Thermal correlation of the spin-½ XXZ model on the alternating chain at T = 6

The infinite alternating chain has sites A and B in each cell (x). With a bare letter meaning cell 0, the bonds of type 1 are the translates of A–B; those of type 2 are the translates of A–B(−1). Each site has Pauli matrices X, Y, Z, and H is the sum of −XᵢXⱼ − YᵢYⱼ − 2 ZᵢZⱼ over bonds of type 1 and −(1/2) XᵢXⱼ − (1/2) YᵢYⱼ − ZᵢZⱼ over bonds of type 2. Bound ⟨Z₁Z₂⟩, where spin 1 is on A and spin 2 is on B, in any equilibrium state at temperature T = 6 that has all of H's symmetries.

Bounds are rounded outwards (lower ones down, upper ones up), unless marked "about". Gaps come from the printed numbers.

In equilibrium no local operator a can lower the free energy, which gives the energy–entropy balance ⟨a†[H,a]⟩/T ≥ ⟨a†a⟩ ln(⟨a†a⟩/⟨aa†⟩). The right side is convex, and so at least its tangent (1 + t)⟨a†a⟩ − c⟨aa†⟩ whenever c ≥ eᵗ.

Number the nearby sites 3 = B(−1), 4 = A(1). Then [H, X₁] = 2iZ₁Y₂ − 4iY₁Z₂ + iZ₁Y₃ − 2iY₁Z₃ and [H, Z₁] = 2iY₁X₂ − 2iX₁Y₂ + iY₁X₃ − iX₁Y₃, and so on. Symmetry, with complex conjugation, reduces the averages needed below to m₁ = ⟨Z₁Z₂⟩, m₂ = ⟨X₁X₃⟩, m₃ = ⟨Z₁Z₃⟩, m₄ = ⟨Z₂Z₃⟩, m₅ = ⟨X₁X₂⟩ and m₆ = ⟨X₂X₃⟩. Each inequality is scaled to whole numbers.

For a lower bound:
a = X₁X₂ − Y₁Y₂ has ⟨a†a⟩ = 2 + 2m₁, ⟨aa†⟩ = 2 + 2m₁ and ⟨a†[H,a]⟩ = 4m₂ + 8m₃ + 8m₄, and with t = 0, c = 1 gives m₂ + 2m₃ + 2m₄ ≥ 0.
a = X₂ + X₁ + iY₁Z₂ + iZ₁Y₂ has ⟨a†a⟩ = 4 − 4m₁ + 8m₅, ⟨aa†⟩ = 4 + 4m₁ and ⟨a†[H,a]⟩ = −8 + 8m₁ + 8m₂ + 8m₃ − 8m₄ − 16m₅ + 8m₆, and with t = 1/8, c = 17/15 gives −39 + 311m₁ + 40m₂ + 40m₃ − 40m₄ − 350m₅ + 40m₆ ≥ 0.
a = X₂ − X₁ − iY₁Z₂ + iZ₁Y₂ has ⟨a†a⟩ = 4 − 4m₁ − 8m₅, ⟨aa†⟩ = 4 + 4m₁ and ⟨a†[H,a]⟩ = −24 + 24m₁ + 8m₂ + 8m₃ − 8m₄ + 48m₅ − 8m₆, and with t = −1/2, c = 5/8 gives −21 + 51m₁ + 8m₂ + 8m₃ − 8m₄ + 72m₅ − 8m₆ ≥ 0.
The positive operator (1 + Z₂Z₃)(1 − Z₁Z₃) gives 1 − m₁ − m₃ + m₄ ≥ 0.
The positive operator (1 − X₁X₃)(1 − Y₁Y₃) gives 1 − 2m₂ − m₃ ≥ 0.
Added with weights 56, 5, 24, 279, 223, these make −197 + 2500m₁ + 2m₂ + 2m₃ − m₄ − 22m₅ + 8m₆ ≥ 0. As no m exceeds 1 in size, m₁ ≥ 81/1250, about 0.065.

For an upper bound:
a = X₂ + X₁ − iY₁Z₂ − iZ₁Y₂ has ⟨a†a⟩ = 4 + 4m₁, ⟨aa†⟩ = 4 − 4m₁ + 8m₅ and ⟨a†[H,a]⟩ = 8 + 8m₁ + 8m₂ + 8m₃ + 8m₄, and with t = 1, c = 11/4 gives 13 − 53m₁ + 4m₂ + 4m₃ + 4m₄ + 66m₅ ≥ 0.
a = X₂ − X₁ + iY₁Z₂ − iZ₁Y₂ has ⟨a†a⟩ = 4 + 4m₁, ⟨aa†⟩ = 4 − 4m₁ − 8m₅ and ⟨a†[H,a]⟩ = 24 + 24m₁ + 8m₂ + 8m₃ + 8m₄, and with t = 3/2, c = 9/2 gives 9 − 18m₁ + m₂ + m₃ + m₄ − 27m₅ ≥ 0.
The positive operator (1 − X₁X₃)(1 − Y₁Y₃) gives 1 − 2m₂ − m₃ ≥ 0.
Added with weights 5, 12, 16, these make 189 − 481m₁ + 16m₃ + 32m₄ + 6m₅ ≥ 0. As no m exceeds 1 in size, m₁ ≤ 243/481, about 0.505.

Imposing this for every a on k connected sites, at 12 equally spaced t up to ±1.1, with stationarity and positive density matrices on k + 1 sites, is a semidefinite program. Gaps are relative to a 14-site cluster's uncertified 0.30.
k | shapes of k sites | unknown averages | m₁ ≥ | m₁ ≤ | gap | time
1 | 1 | 4 | −1.000 | 1.000 | 667% | 0.3 s
2 | 2 | 6 | 0.203 | 0.383 | 60% | 0.2 s
3 | 1 | 28 | 0.246 | 0.339 | 31% | 0.6 s
4 | 2 | 63 | 0.273 | 0.315 | 14% | 19 s

At k = 4, the range is [−0.990, 1.000] without the balance inequalities, [0.273, 0.508] with only the negative t, [0.213, 0.316] with only the positive t, and [0.270, 0.321] with four t up to ±0.9. Leaving out stationarity gives [0.269, 0.316]. At other temperatures, with the t spaced to suit, it is [0.079, 0.083] at T = 24, [0.152, 0.164] at T = 12, [0.434, 0.565] at T = 3 and [0.597, 0.853] at T = 3/2.